# A lower bound from separate bonds, with squares for the couplings between them: 6 electrons in 5 orbitals of acrolein with its H5–C1–C2–C3 dihedral at 0°

Acrolein (C₃H₄O, SMILES C=CC=O, with its heavy atoms numbered from the left), with its H5–C1–C2–C3 dihedral at 0°. Bond lengths in Å: C1–C2 1.33; C2–C3 1.46. We keep 6 electrons in 5 atom-centred combinations of RHF/cc-pVDZ orbitals, and freeze the other 24. They are 1 = sp(C2→C3), 2 = sp(C3→C2), 3 = p(O), 4 = p(C1), 5 = p(C2). Only the Coulomb integrals (pp|qq) and the larger exchange integrals (pq|pq) are kept, and the mean field of the others is included in h.

H = Σ h_pq E_pq + ½ Σ (pq|rs) (E_pq E_rs − δ_qr E_ps), where E_pq = a†_p↑ a_q↑ + a†_p↓ a_q↓. It is defined by these rounded integrals, in units of 10 millihartree, with h_pq = h_qp and (pq|rs) = (qp|rs) = (rs|pq). Any others are zero.
h11 = −243, h22 = −239, h33 = −224, h44 = −158, h55 = −217, h12 = −49, h13 = −4, h23 = 14, h45 = −16
(11|11) = 82, (11|22) = 53, (11|33) = 26, (11|44) = 32, (11|55) = 61, (22|22) = 84, (22|33) = 36, (22|44) = 24, (22|55) = 39, (33|33) = 77, (33|44) = 15, (33|55) = 22, (44|44) = 59, (44|55) = 33, (55|55) = 60
(15|15) = 7

Proved bounds are rounded outwards, the gaps between them come from the printed numbers, and a number after “at most” is rounded up. Means, estimates and other approximate numbers below are rounded one at a time, so a list of them can miss its exact total in the last digit, and one that shows as zero may just be small. The bounds and gains that are used to compare choices come from unrounded coefficients, so a proof with rounded ones can differ from them. Choices that are combined are tuned again together, so their gains do not simply add.

The aim is to bound the lowest energy E of 6 electrons from below, while solving nothing larger than two orbitals. Write E12 for E_pq with p = 1 and q = 2, n1 = E11, T12 = E12 + E21, d1 = n1 (n1 − 1)/2 for double occupation, and |X|² = X†X.

An exchange integral K = (pq|pq) contributes −½ K n_p n_q − 2K S_p·S_q + K P_pq to H, where S_p is the spin in orbital p and P_pq = (E_pq² + E_qp²)/2 moves a pair. Between fragments, count its first term as part of the Coulomb repulsion.

## Choosing the fragments

Keep together pairs of orbitals that form bonds in the Hartree–Fock state, and give each fragment the number of electrons that it has there, rounded:
A: orbitals 1 and 2, joined by h12 = −49, with two electrons
B: orbital 3, with two electrons
C: orbitals 4 and 5, joined by h45 = −16, with two electrons
Solving each bond in the mean field of the rest gives occupations near m = (1, 1, 2, 0.9, 1.1). The potential that these put on each orbital from the other fragments is (144.05, 136.5, 99.7, 86, 140.5). Measure each fragment's excess of electrons Q, and each bond's dipole D, from them:
QA = n1 + n2 − 2, QB = n3 − 2, QC = n4 + n5 − 2
DA = (n1 − n2)/2, DC = (n4 − n5)/2 + 0.1

Then, with the mean field's double counting as the constant,
H = −355.95 + HA + HB + HC + W − 4 T13 + 14 T23 − 14 S1·S5 + 7 P15
HA = −98.95 n1 − 102.5 n2 + 82 d1 + 84 d2 + 53 n1 n2 − 49 T12
HB = −124.3 n3 + 77 d3
HC = −72 n4 − 76.5 n5 + 59 d4 + 60 d5 + 33 n4 n5 − 16 T45
W = 31 QA QB + 38.125 QA QC − 20.25 QA DC + 18.5 QB QC − 10 QB DA − 7 QB DC + 13.25 QC DA − 10.5 DA DC

## A trial state

Each bond's lowest singlet comes from a 3 × 3 matrix. With the electrons created in the order of their orbitals, up before down, the fragments' states are close to
φA = 42|20⟩ + 50|↑↓⟩ − 50|↓↑⟩ + 44|02⟩, with ⟨HA⟩ ≈ −232.62 and ⟨DA²⟩ ≈ 0.43
φB = |2⟩, with ⟨HB⟩ ≈ −171.60
φC = 31|20⟩ + 50|↑↓⟩ − 50|↓↑⟩ + 37|02⟩, with ⟨HC⟩ ≈ −136.99 and ⟨DC²⟩ ≈ 0.32
From the unrounded means, their product Φ has an energy of about −897.14. Mixing in a little of what the couplings do to it, in amounts that are tuned numerically with the whole of H, gives
ψ = (1 + 0.06 DA DC + 0.07 E13 − 0.13 E23) Φ
and summing exactly over its determinants shows that E ≤ −900.79.

## A first bound

Each T lies between −2 and 2, so the hops between fragments contribute at least −36. Each P_pq − 2 S_p·S_q is at least −1, as its two parts act on different occupations, so the exchange contributes at least −7. W has only cross terms, and since 2xy ≥ −x² − y², it becomes a sum of squares once enough of each Q² and D² is added. What is added is subtracted from that fragment's Hamiltonian. The amounts are tuned numerically. A Q² costs nothing so long as the fragment still prefers its own number of electrons, but a D² costs its mean value, so the tuning keeps those small.

Completing squares exactly, with the last Q eliminated, confirms that
W + 53.1 QA² + 35.4 QB² + 29 QC² + 9.3 DA² + 9.8 DC² ≥ 0.
Subtract from each fragment's Hamiltonian all the terms that were added for it to complete squares, and also μQ, with μ = −11, which changes nothing as the Q add up to zero. Its lowest levels with each number of electrons, rounded down, are then these.

| fragment | 0 | 1 | 2 | 3 | 4 |
| --- | --- | --- | --- | --- | --- |
| A | −234.40 | −216.19 | −236.68 | −206.61 | −215.30 |
| B | −163.60 | −170.70 | −171.60 | none | none |
| C | −138.10 | −132.85 | −140.36 | −133.82 | −140.10 |

Adding the lowest of each gives E ≥ −355.95 − 36 − 7 − 236.68 − 171.6 − 140.36 = −947.59.

The lower bound is at most 46.80 below the upper bound. Evaluating each nonnegative part in ψ shows where that slack lies.

| part | slack |
| --- | --- |
| the bound on the hops | 29.16 |
| the bound on the exchange | 7.00 |
| the quadratic form | 9.00 |
| fragment A, above its lowest level | 1.30 |
| fragment B, above its lowest level | 0.03 |
| fragment C, above its lowest level | 0.29 |
| rounding of the total and of the rows above | 0.02 |

## What to improve

The couplings lower the energy from Φ to ψ by only about 3.65, as they act at second order, while this bound pays for them at first order. The cure is to use squares whose large part gives zero on Φ.

For the hops, it may help to use each bond's bonding and antibonding orbitals, which are nearly full and nearly empty unless the bond is stretched. Name them after the bond, with a star for antibonding. Before normalizing, simple ones are
A = (1, 1) and A* = (1, −1) on orbitals 1 and 2, with ⟨nA*⟩ ≈ 0.01 in φA
C = (1, 1) and C* = (1, −1) on orbitals 4 and 5, with ⟨nC*⟩ ≈ 0.07 in φC
Between the normalized orbitals, the hops are
(10/√2) T(A, 3) − (18/√2) T(A*, 3)

With the best coefficients, better squares would gain this much (computed, not proved).

| better squares for | gain |
| --- | --- |
| the hops as they stand | 26.73 |
| the hops in terms of bonding and antibonding orbitals | 29.30 |
| the exchange | 5.72 |
| the dipoles | 6.93 |

Combined with the exchange and the dipoles, the two ways of treating the hops would gain about 42.69 and 43.59 in all, when tuned together. Treat the hops in terms of bonding and antibonding orbitals, the exchange and the dipoles.

Besides rounding, two things can make a proof fall short: its tuning leaves safety margins, and it doesn't split a coupling between two fragments if either unrounded part would be under a fifth of it.

## Squares for the hops that Pauli's principle blocks

A hop τ T between two nearly full orbitals p and q can hardly act. Summing over spin, |α a_p† − τ a_q†|²/α = τ T_pq + α (2 − n_p) + (τ²/α)(2 − n_q), in which both new terms nearly vanish on Φ. Between two nearly empty orbitals, use |α a_p + τ a_q|²/α in the same way. With α tuned, and rounding up,
(10/√2) T(A, 3) + 11.3(2 − nA) + 4.43(2 − n3) ≥ 0

## Squares for the charge transfer

Let [Q > 0] and [Q < 0] project on too many and too few electrons in the fragment of orbital p. Removing an electron from p either starts from Q > 0 or ends at Q < 0, so, summing over spin,
|α a_p [Q > 0] + τ a_q|²/α + |α′ a_p† [Q < 0] − τ a_q†|²/α′ = τ T_pq + α n_p [Q > 0] + (τ²/α) n_q + α′ (2 − n_p) [Q < 0] + (τ²/α′)(2 − n_q).
The terms with α and α′ act only on ionized fragments, whose levels have room to come down. A hop's coefficient can be split into a part τ for each of its ends, to use the room in both fragments. With tuned values, and rounding up,
−(10/√2) T(A*, 3) + 39 nA* [QA > 0] + 1.29 n3 + 16.5(2 − nA*) [QA < 0] + 3.04(2 − n3) ≥ 0
−(8/√2) T(A*, 3) + 28(2 − n3) [QB < 0] + 1.15(2 − nA*) ≥ 0

## Squares for the exchange

The spin S_p of one orbital in a bond turns the bond's singlet into its triplet. So does the anti-Hermitian spin current S_pq − S_qp, where S_pq = ½ a_p† σ a_q with σ the Pauli matrices. A combination Y of the two annihilates the singlet if, apart from its sign, the current's coefficient is the covalent amplitude divided by the sum of the ionic ones. Rounding that gives
Y1 = S1 − 0.58(S12 − S21)
Y5 = S5 + 0.74(S45 − S54)

For a spin S_r in another fragment, summing over components, |α Y_p + ½ τ S_r|²/α = τ S_p·S_r + α |Y_p|² + (τ²/4α) S_r², and α can grow until an excited level of p's fragment comes down to its ground state. With tuned values, and rounding up,
−6 S1·S5 + 13|Y1|² + 0.7 S5² ≥ 0
−8 S1·S5 + 15|Y5|² + 1.07 S1² ≥ 0

Removing a pair from orbital p, with b_p = a_p↓ a_p↑, either starts from Q > 0 in its fragment or ends at Q < −1. With brackets for the projectors on these, and e_p = 1 − n_p + d_p for an empty orbital, the squares |α b_p [Q > 0] + τ b_q|²/α + |α′ b_p† [Q < −1] + τ b_q†|²/α′ give, after rounding up,
4 P15 + 10 d1 [QA > 0] + 1.6 d5 + 45 e1 [QA < −1] + 0.36 e5 ≥ 0
3 P15 + 11 d5 [QC > 0] + 0.82 d1 + 48 e5 [QC < −1] + 0.19 e1 ≥ 0

## Squares for the dispersion

Give half of each product of two dipoles to each of its bonds. The terms of W with a dipole are then Σ D V, where the fields are
VA = −10 QB + 13.25 QC − 5.25 DC
VC = −20.25 QA − 7 QB − 5.25 DA
D doesn't vanish on a bond's state φ, but the anti-Hermitian current E_pq − E_qp excites φ in nearly the same way. So R = D + y (E_pq − E_qp) nearly annihilates it, when y minimizes the length of Rφ:
RA = DA − 0.43(E12 − E21), with ⟨|RA|²⟩ ≈ 0.000 in φA
RC = DC − 0.34(E45 − E54), with ⟨|RC|²⟩ ≈ 0.002 in φC
The current drops out of the cross term of the square w |R + V/2w|² = w |R|² + D V + V²/4w, because it commutes with V. That replaces D V by −V²/4w, a polarization energy, and subtracts w |R|² from the bond's Hamiltonian. So w can grow until that brings one of the bond's other levels down to φ. Tuning all the coefficients together gives w = 39.6 for A and w = 21.7 for C. What is left of W is its terms with two Q, which we call W′.

## The improved bound

Completing squares exactly, with the last Q eliminated, confirms that
W′ − VA²/158.4 − VC²/86.8 + 29.7 QA² + 6.2 QB² + 19 QC² + 0.7 DA² + 0.5 DC² ≥ 0.
Subtract from each fragment's Hamiltonian all the terms that were added for it to complete squares, and also μQ, with μ = −6, which changes nothing as the Q add up to zero. Its lowest levels with each number of electrons, rounded down, are then these.

| fragment | 0 | 1 | 2 | 3 | 4 |
| --- | --- | --- | --- | --- | --- |
| A | −233.89 | −235.59 | −236.07 | −234.82 | −220.52 |
| B | −107.74 | −173.26 | −174.18 | none | none |
| C | −136.59 | −125.51 | −137.94 | −137.19 | −122.83 |

Adding the lowest of each gives E ≥ −355.95 − 236.07 − 174.18 − 137.94 = −904.14.

The lower bound is at most 3.35 below the upper bound. Evaluating each nonnegative part in ψ shows where that slack lies.

| part | slack |
| --- | --- |
| the squares for T(A, 3) | 0.33 |
| the squares for T(A*, 3) | 0.58 |
| the squares for S1·S5 | 0.93 |
| the squares for P15 | 0.74 |
| the square with RA | 0.04 |
| the square with RC | 0.18 |
| the quadratic form | 0.35 |
| fragment A, above its lowest level | 0.12 |
| fragment B, above its lowest level | 0.03 |
| fragment C, above its lowest level | 0.05 |

## Result

So −904.14 ≤ E ≤ −900.79 is proved for this Hamiltonian. The window is 3.35 wide (about 34 millihartree). Diagonalizing in floating point gives E ≈ −901.04, which isn't part of the proof.

# The same method for 6 electrons in 5 orbitals of acrolein with its H5–C1–C2–C3 dihedral at 70°

Acrolein (C₃H₄O, SMILES C=CC=O, with its heavy atoms numbered from the left), turned about its C1–C2 bond so that the dihedral H5–C1–C2–C3 is 70° (from 0°). Bond lengths in Å: C1–C2 1.33; C2–C3 1.46. We keep 6 electrons in 5 atom-centred combinations of RHF/cc-pVDZ orbitals, and freeze the other 24. They are 1 = sp(C2→C3), 2 = sp(C3→C2), 3 = p(O), 4 = p(C1), 5 = p(C2). Only the Coulomb integrals (pp|qq) and the larger exchange integrals (pq|pq) are kept, and the mean field of the others is included in h. Off-diagonal elements of h that are smaller than 20 millihartree are dropped.

H = Σ h_pq E_pq + ½ Σ (pq|rs) (E_pq E_rs − δ_qr E_ps), where E_pq = a†_p↑ a_q↑ + a†_p↓ a_q↓. It is defined by these rounded integrals, in units of 10 millihartree, with h_pq = h_qp and (pq|rs) = (qp|rs) = (rs|pq). Any others are zero.
h11 = −243, h22 = −239, h33 = −224, h44 = −158, h55 = −218, h12 = −48, h13 = −4, h14 = 8, h23 = 14, h24 = −3, h25 = 8, h45 = −14
(11|11) = 82, (11|22) = 52, (11|33) = 26, (11|44) = 32, (11|55) = 60, (22|22) = 83, (22|33) = 36, (22|44) = 25, (22|55) = 39, (33|33) = 77, (33|44) = 16, (33|55) = 23, (44|44) = 58, (44|55) = 33, (55|55) = 59
(15|15) = 7

The aim is to bound the lowest energy E of 6 electrons from below, while solving nothing larger than two orbitals.

## Choosing the fragments

Keep together pairs of orbitals that form bonds in the Hartree–Fock state, and give each fragment the number of electrons that it has there, rounded:
A: orbitals 1 and 2, joined by h12 = −48, with two electrons
B: orbital 3, with two electrons
C: orbitals 4 and 5, joined by h45 = −14, with two electrons
Solving each bond in the mean field of the rest gives occupations near m = (1, 1, 2, 0.9, 1.1). The potential that these put on each orbital from the other fragments is (142.95, 137.4, 101.7, 89, 141.5). Measure each fragment's excess of electrons Q, and each bond's dipole D, from them:
QA = n1 + n2 − 2, QB = n3 − 2, QC = n4 + n5 − 2
DA = (n1 − n2)/2, DC = (n4 − n5)/2 + 0.1

Then, with the mean field's double counting as the constant,
H = −359.75 + HA + HB + HC + W − 4 T13 + 8 T14 + 14 T23 − 3 T24 + 8 T25 − 14 S1·S5 + 7 P15
HA = −100.05 n1 − 101.6 n2 + 82 d1 + 83 d2 + 52 n1 n2 − 48 T12
HB = −122.3 n3 + 77 d3
HC = −69 n4 − 76.5 n5 + 58 d4 + 59 d5 + 33 n4 n5 − 14 T45
W = 31 QA QB + 38.125 QA QC − 19.25 QA DC + 19.5 QB QC − 10 QB DA − 7 QB DC + 12.25 QC DA − 10.5 DA DC

## A trial state

Each bond's lowest singlet comes from a 3 × 3 matrix. With the electrons created in the order of their orbitals, up before down, the fragments' states are close to
φA = 42|20⟩ + 50|↑↓⟩ − 50|↓↑⟩ + 43|02⟩, with ⟨HA⟩ ≈ −231.61 and ⟨DA²⟩ ≈ 0.42
φB = |2⟩, with ⟨HB⟩ ≈ −167.60
φC = 27|20⟩ + 50|↑↓⟩ − 50|↓↑⟩ + 38|02⟩, with ⟨HC⟩ ≈ −130.85 and ⟨DC²⟩ ≈ 0.29
From the unrounded means, their product Φ has an energy of about −889.80. Mixing in a little of what the couplings do to it, in amounts that are tuned numerically with the whole of H, gives
ψ = (1 + 0.06 DA DC + 0.07 E13 − 0.06 E14 + 0.02 E15 − 0.14 E23 + 0.03 E24 − 0.04 E25 − 0.04 E41 − 0.03 E51 − 0.05 E52) Φ
and summing exactly over its determinants shows that E ≤ −893.82.

## A first bound

Each T lies between −2 and 2, so the hops between fragments contribute at least −74. Each P_pq − 2 S_p·S_q is at least −1, as its two parts act on different occupations, so the exchange contributes at least −7.

Completing squares exactly, with the last Q eliminated, confirms that
W + 53.3 QA² + 34.4 QB² + 27.9 QC² + 9.1 DA² + 9.7 DC² ≥ 0.
Subtract from each fragment's Hamiltonian all the terms that were added for it to complete squares, and also μQ, with μ = −10, which changes nothing as the Q add up to zero. Its lowest levels with each number of electrons, rounded down, are then these.

| fragment | 0 | 1 | 2 | 3 | 4 |
| --- | --- | --- | --- | --- | --- |
| A | −233.20 | −214.41 | −235.55 | −209.56 | −223.50 |
| B | −157.60 | −166.70 | −167.60 | none | none |
| C | −131.70 | −127.45 | −134.05 | −128.36 | −133.70 |

Adding the lowest of each gives E ≥ −359.75 − 74 − 7 − 235.55 − 167.6 − 134.05 = −977.95.

The lower bound is at most 84.13 below the upper bound.

| part | slack |
| --- | --- |
| the bound on the hops | 66.52 |
| the bound on the exchange | 7.00 |
| the quadratic form | 8.87 |
| fragment A, above its lowest level | 1.29 |
| fragment B, above its lowest level | 0.04 |
| fragment C, above its lowest level | 0.41 |

## What to improve

The couplings lower the energy from Φ to ψ by only about 4.02, as they act at second order, while this bound pays for them at first order.

For the hops, it may help to use each bond's bonding and antibonding orbitals, which are nearly full and nearly empty unless the bond is stretched. Before normalizing, simple ones are
A = (1, 1) and A* = (1, −1) on orbitals 1 and 2, with ⟨nA*⟩ ≈ 0.01 in φA
C = (1, 1) and C* = (1, −1) on orbitals 4 and 5, with ⟨nC*⟩ ≈ 0.09 in φC
Between the normalized orbitals, the hops are
(10/√2) T(A, 3) − (18/√2) T(A*, 3) + 6.5 T(A, C) − 1.5 T(A, C*) + 1.5 T(A*, C) + 9.5 T(A*, C*)

With the best coefficients, better squares would gain this much (computed, not proved).

| better squares for | gain |
| --- | --- |
| the hops as they stand | 40.96 |
| the hops in terms of bonding and antibonding orbitals | 61.27 |
| the exchange | 5.66 |
| the dipoles | 6.74 |

Combined with the exchange and the dipoles, the two ways of treating the hops would gain about 55.52 and 73.92 in all, when tuned together. Treat the hops in terms of bonding and antibonding orbitals, the exchange and the dipoles.

## Squares for the hops that Pauli's principle blocks

With α tuned, and rounding up,
(10/√2) T(A, 3) + 9.25(2 − nA) + 5.41(2 − n3) ≥ 0
6.5 T(A, C) + 10.8(2 − nA) + 3.92(2 − nC) ≥ 0
9.5 T(A*, C*) + 14.4 nA* + 6.27 nC* ≥ 0

## Squares for the charge transfer

With tuned values, and rounding up,
−(7/√2) T(A*, 3) + 18 nA* [QA > 0] + 1.37 n3 + 7.81(2 − nA*) [QA < 0] + 3.14(2 − n3) ≥ 0
−(11/√2) T(A*, 3) + 23.9(2 − n3) [QB < 0] + 2.54(2 − nA*) ≥ 0
−T(A, C*) + 1.4 nA [QA > 0] + 0.72 nC* + 5.9(2 − nA) [QA < 0] + 0.17(2 − nC*) ≥ 0
−0.5 T(A, C*) + 1.7 nC* [QC > 0] + 0.15 nA + 0.95(2 − nC*) [QC < 0] + 0.27(2 − nA) ≥ 0
1.5 T(A*, C) + 1.25 nC [QC > 0] + 1.8 nA* + 9.6(2 − nC) [QC < 0] + 0.24(2 − nA*) ≥ 0

## Squares for the exchange

The spin S_p of one orbital in a bond turns the bond's singlet into its triplet. So does the anti-Hermitian spin current S_pq − S_qp, where S_pq = ½ a_p† σ a_q with σ the Pauli matrices. A combination Y of the two annihilates the singlet if, apart from its sign, the current's coefficient is the covalent amplitude divided by the sum of the ionic ones. Rounding that gives
Y1 = S1 − 0.59(S12 − S21)

With tuned values, and rounding up,
−14 S1·S5 + 19.6|Y1|² + 2.5 S5² ≥ 0

Removing a pair from orbital p, with b_p = a_p↓ a_p↑, either starts from Q > 0 in its fragment or ends at Q < −1. With brackets for the projectors on these, and e_p = 1 − n_p + d_p for an empty orbital, the squares |α b_p [Q > 0] + τ b_q|²/α + |α′ b_p† [Q < −1] + τ b_q†|²/α′ give
7 P15 + 15.3 d1 [QA > 0] + 3.21 d5 + 35 e1 [QA < −1] + 1.4 e5 ≥ 0

## Squares for the dispersion

The terms of W with a dipole are then Σ D V, where the fields are
VA = −10 QB + 12.25 QC − 5.25 DC
VC = −19.25 QA − 7 QB − 5.25 DA
D doesn't vanish on a bond's state φ, but the anti-Hermitian current E_pq − E_qp excites φ in nearly the same way. So R = D + y (E_pq − E_qp) nearly annihilates it, when y minimizes the length of Rφ:
RA = DA − 0.42(E12 − E21), with ⟨|RA|²⟩ ≈ 0.000 in φA
RC = DC − 0.32(E45 − E54), with ⟨|RC|²⟩ ≈ 0.002 in φC
Tuning all the coefficients together gives w = 31.9 for A and w = 17.4 for C.

## The improved bound

Completing squares exactly, with the last Q eliminated, confirms that
W′ − VA²/127.6 − VC²/69.6 + 28.5 QA² + 6.7 QB² + 18.9 QC² + 1.3 DA² + 1.1 DC² ≥ 0.
Subtract from each fragment's Hamiltonian all the terms that were added for it to complete squares, and also μQ, with μ = −7, which changes nothing as the Q add up to zero. Its lowest levels with each number of electrons, rounded down, are then these.

| fragment | 0 | 1 | 2 | 3 | 4 |
| --- | --- | --- | --- | --- | --- |
| A | −236.62 | −238.16 | −238.88 | −237.53 | −217.10 |
| B | −105.70 | −169.82 | −170.34 | none | none |
| C | −120.47 | −134.82 | −135.38 | −135.25 | −126.88 |

Adding the lowest of each gives E ≥ −359.75 − 238.88 − 170.34 − 135.38 = −904.35.

The lower bound is at most 10.53 below the upper bound.

| part | slack |
| --- | --- |
| the squares for T(A, 3) | 0.37 |
| the squares for T(A*, 3) | 2.36 |
| the squares for T(A, C) | 0.47 |
| the squares for T(A, C*) | 0.73 |
| the squares for T(A*, C) | 0.52 |
| the squares for T(A*, C*) | 1.29 |
| the squares for S1·S5 | 1.49 |
| the squares for P15 | 1.10 |
| the square with RA | 0.05 |
| the square with RC | 0.24 |
| the quadratic form | 0.69 |
| fragment A, above its lowest level | 0.47 |
| fragment B, above its lowest level | 0.02 |
| fragment C, above its lowest level | 0.74 |
| rounding of the total and of the rows above | −0.01 |

## Result

So −904.35 ≤ E ≤ −893.82 is proved for this Hamiltonian. The window is 10.53 wide (about 105 millihartree). Diagonalizing in floating point gives E ≈ −894.24, which isn't part of the proof.

# The same method for 6 electrons in 5 orbitals of acrolein with its H5–C1–C2–C3 dihedral at 88°

Acrolein (C₃H₄O, SMILES C=CC=O, with its heavy atoms numbered from the left), turned about its C1–C2 bond so that the dihedral H5–C1–C2–C3 is 88° (from 0°). Bond lengths in Å: C1–C2 1.33; C2–C3 1.46. We keep 6 electrons in 5 atom-centred combinations of RHF/cc-pVDZ orbitals, and freeze the other 24. They are 1 = sp(C2→C3), 2 = sp(C3→C2), 3 = p(O), 4 = p(C1), 5 = p(C2). Only the Coulomb integrals (pp|qq) and the larger exchange integrals (pq|pq) are kept, and the mean field of the others is included in h. Off-diagonal elements of h that are smaller than 20 millihartree are dropped.

H = Σ h_pq E_pq + ½ Σ (pq|rs) (E_pq E_rs − δ_qr E_ps), where E_pq = a†_p↑ a_q↑ + a†_p↓ a_q↓. It is defined by these rounded integrals, in units of 10 millihartree, with h_pq = h_qp and (pq|rs) = (qp|rs) = (rs|pq). Any others are zero.
h11 = −244, h22 = −240, h33 = −223, h44 = −157, h55 = −220, h12 = −47, h13 = 4, h14 = 10, h15 = −2, h23 = −14, h24 = −3, h25 = 10, h45 = −11
(11|11) = 81, (11|22) = 52, (11|33) = 25, (11|44) = 32, (11|55) = 59, (22|22) = 83, (22|33) = 36, (22|44) = 25, (22|55) = 40, (33|33) = 77, (33|44) = 16, (33|55) = 23, (44|44) = 58, (44|55) = 32, (55|55) = 56
(15|15) = 6

The aim is to bound the lowest energy E of 6 electrons from below, while solving nothing larger than two orbitals.

## Choosing the fragments

Keep together pairs of orbitals that form bonds in the Hartree–Fock state, and give each fragment the number of electrons that it has there, rounded:
A: orbitals 1 and 2, joined by h12 = −47, with two electrons
B: orbital 3, with two electrons
C: orbitals 4 and 5, joined by h45 = −11, with two electrons
Solving each bond in the mean field of the rest gives occupations near m = (1, 1, 2, 0.8, 1.2). The potential that these put on each orbital from the other fragments is (142.8, 140, 101.4, 89, 142). Measure each fragment's excess of electrons Q, and each bond's dipole D, from them:
QA = n1 + n2 − 2, QB = n3 − 2, QC = n4 + n5 − 2
DA = (n1 − n2)/2, DC = (n4 − n5)/2 + 0.2

Then, with the mean field's double counting as the constant,
H = −363.6 + HA + HB + HC + W + 4 T13 + 10 T14 − 2 T15 − 14 T23 − 3 T24 + 10 T25 − 12 S1·S5 + 6 P15
HA = −101.2 n1 − 100 n2 + 81 d1 + 83 d2 + 52 n1 n2 − 47 T12
HB = −121.6 n3 + 77 d3
HC = −68 n4 − 78 n5 + 58 d4 + 56 d5 + 32 n4 n5 − 11 T45
W = 30.5 QA QB + 38.25 QA QC − 19.5 QA DC + 19.5 QB QC − 11 QB DA − 7 QB DC + 11.5 QC DA − 9 DA DC

## A trial state

Each bond's lowest singlet comes from a 3 × 3 matrix. With the electrons created in the order of their orbitals, up before down, the fragments' states are close to
φA = 44|20⟩ + 50|↑↓⟩ − 50|↓↑⟩ + 42|02⟩, with ⟨HA⟩ ≈ −229.40 and ⟨DA²⟩ ≈ 0.43
φB = |2⟩, with ⟨HB⟩ ≈ −166.20
φC = 22|20⟩ + 50|↑↓⟩ − 50|↓↑⟩ + 40|02⟩, with ⟨HC⟩ ≈ −127.63 and ⟨DC²⟩ ≈ 0.27
From the unrounded means, their product Φ has an energy of about −886.84. Mixing in a little of what the couplings do to it, in amounts that are tuned numerically with the whole of H, gives
ψ = (1 + 0.06 DA DC − 0.07 E13 − 0.07 E14 + 0.05 E15 + 0.14 E23 + 0.05 E24 − 0.07 E25 − 0.05 E41 − 0.02 E51 − 0.05 E52) Φ
and summing exactly over its determinants shows that E ≤ −891.06.

## A first bound

Each T lies between −2 and 2, so the hops between fragments contribute at least −86. Each P_pq − 2 S_p·S_q is at least −1, as its two parts act on different occupations, so the exchange contributes at least −6.

Completing squares exactly, with the last Q eliminated, confirms that
W + 51.7 QA² + 31.7 QB² + 25.9 QC² + 8.7 DA² + 9.5 DC² ≥ 0.
Subtract from each fragment's Hamiltonian all the terms that were added for it to complete squares, and also μQ, with μ = −12, which changes nothing as the Q add up to zero. Its lowest levels with each number of electrons, rounded down, are then these.

| fragment | 0 | 1 | 2 | 3 | 4 |
| --- | --- | --- | --- | --- | --- |
| A | −230.80 | −213.48 | −233.18 | −204.71 | −213.20 |
| B | −150.80 | −165.30 | −166.20 | none | none |
| C | −127.98 | −125.09 | −130.52 | −126.40 | −129.98 |

Adding the lowest of each gives E ≥ −363.6 − 86 − 6 − 233.18 − 166.2 − 130.52 = −985.5.

The lower bound is at most 94.44 below the upper bound.

| part | slack |
| --- | --- |
| the bound on the hops | 78.28 |
| the bound on the exchange | 6.00 |
| the quadratic form | 8.36 |
| fragment A, above its lowest level | 1.38 |
| fragment B, above its lowest level | 0.04 |
| fragment C, above its lowest level | 0.38 |

## What to improve

The couplings lower the energy from Φ to ψ by only about 4.22, as they act at second order, while this bound pays for them at first order.

For the hops, it may help to use each bond's bonding and antibonding orbitals, which are nearly full and nearly empty unless the bond is stretched. Before normalizing, simple ones are
A = (1, 1) and A* = (1, −1) on orbitals 1 and 2, with ⟨nA*⟩ ≈ 0.01 in φA
C = (3, 4) and C* = (4, −3) on orbitals 4 and 5, with ⟨nC*⟩ ≈ 0.12 in φC
Between the normalized orbitals, the hops are
−(10/√2) T(A, 3) + (18/√2) T(A*, 3) + (53/√50) T(A, C) + (4/√50) T(A, C*) − (9/√50) T(A*, C) + (88/√50) T(A*, C*)

With the best coefficients, better squares would gain this much (computed, not proved).

| better squares for | gain |
| --- | --- |
| the hops as they stand | 36.69 |
| the hops in terms of bonding and antibonding orbitals | 71.53 |
| the exchange | 5.04 |
| the dipoles | 6.16 |

Combined with the exchange and the dipoles, the two ways of treating the hops would gain about 49.20 and 81.23 in all, when tuned together. Treat the hops in terms of bonding and antibonding orbitals, the exchange and the dipoles.

## Squares for the hops that Pauli's principle blocks

With α tuned, and rounding up,
−(10/√2) T(A, 3) + 8.31(2 − nA) + 6.02(2 − n3) ≥ 0
(53/√50) T(A, C) + 12.2(2 − nA) + 4.61(2 − nC) ≥ 0
(88/√50) T(A*, C*) + 22 nA* + 7.04 nC* ≥ 0

## Squares for the charge transfer

With tuned values, and rounding up,
(8/√2) T(A*, 3) + 18.9 nA* [QA > 0] + 1.7 n3 + 7.63(2 − nA*) [QA < 0] + 4.2(2 − n3) ≥ 0
(10/√2) T(A*, 3) + 17.9(2 − n3) [QB < 0] + 2.8(2 − nA*) ≥ 0
(4/√50) T(A, C*) + nA [QA > 0] + 0.32 nC* + 2.1(2 − nA) [QA < 0] + 0.16(2 − nC*) ≥ 0
−(9/√50) T(A*, C) + 0.9 nC [QC > 0] + 1.8 nA* + 6.4(2 − nC) [QC < 0] + 0.26(2 − nA*) ≥ 0

## Squares for the exchange

The spin S_p of one orbital in a bond turns the bond's singlet into its triplet. So does the anti-Hermitian spin current S_pq − S_qp, where S_pq = ½ a_p† σ a_q with σ the Pauli matrices. A combination Y of the two annihilates the singlet if, apart from its sign, the current's coefficient is the covalent amplitude divided by the sum of the ionic ones. Rounding that gives
Y1 = S1 − 0.58(S12 − S21)

With tuned values, and rounding up,
−12 S1·S5 + 15.8|Y1|² + 2.28 S5² ≥ 0

Removing a pair from orbital p, with b_p = a_p↓ a_p↑, either starts from Q > 0 in its fragment or ends at Q < −1. With brackets for the projectors on these, and e_p = 1 − n_p + d_p for an empty orbital, the squares |α b_p [Q > 0] + τ b_q|²/α + |α′ b_p† [Q < −1] + τ b_q†|²/α′ give
6 P15 + 9.13 d1 [QA > 0] + 3.95 d5 + 30 e1 [QA < −1] + 1.2 e5 ≥ 0

## Squares for the dispersion

The terms of W with a dipole are then Σ D V, where the fields are
VA = −11 QB + 11.5 QC − 4.5 DC
VC = −19.5 QA − 7 QB − 4.5 DA
D doesn't vanish on a bond's state φ, but the anti-Hermitian current E_pq − E_qp excites φ in nearly the same way. So R = D + y (E_pq − E_qp) nearly annihilates it, when y minimizes the length of Rφ:
RA = DA − 0.43(E12 − E21), with ⟨|RA|²⟩ ≈ 0.000 in φA
RC = DC − 0.3(E45 − E54), with ⟨|RC|²⟩ ≈ 0.008 in φC
Tuning all the coefficients together gives w = 23.6 for A and w = 12.9 for C.

## The improved bound

Completing squares exactly, with the last Q eliminated, confirms that
W′ − VA²/94.4 − VC²/51.6 + 29.3 QA² + 6.7 QB² + 20.2 QC² + 1.8 DA² + 1.9 DC² ≥ 0.
Subtract from each fragment's Hamiltonian all the terms that were added for it to complete squares, and also μQ, with μ = −11, which changes nothing as the Q add up to zero. Its lowest levels with each number of electrons, rounded down, are then these.

| fragment | 0 | 1 | 2 | 3 | 4 |
| --- | --- | --- | --- | --- | --- |
| A | −235.80 | −237.14 | −237.70 | −237.10 | −222.13 |
| B | −105.04 | −169.12 | −169.60 | none | none |
| C | −126.94 | −133.18 | −133.71 | −133.51 | −129.87 |

Adding the lowest of each gives E ≥ −363.6 − 237.7 − 169.6 − 133.71 = −904.61.

The lower bound is at most 13.55 below the upper bound.

| part | slack |
| --- | --- |
| the squares for T(A, 3) | 0.30 |
| the squares for T(A*, 3) | 3.34 |
| the squares for T(A, C) | 0.58 |
| the squares for T(A, C*) | 0.44 |
| the squares for T(A*, C) | 0.58 |
| the squares for T(A*, C*) | 1.75 |
| the squares for S1·S5 | 1.35 |
| the squares for P15 | 1.17 |
| the square with RA | 0.08 |
| the square with RC | 0.33 |
| the quadratic form | 1.10 |
| fragment A, above its lowest level | 0.92 |
| fragment B, above its lowest level | 0.02 |
| fragment C, above its lowest level | 1.59 |

## Result

So −904.61 ≤ E ≤ −891.06 is proved for this Hamiltonian. The window is 13.55 wide (about 136 millihartree). Diagonalizing in floating point gives E ≈ −891.63, which isn't part of the proof.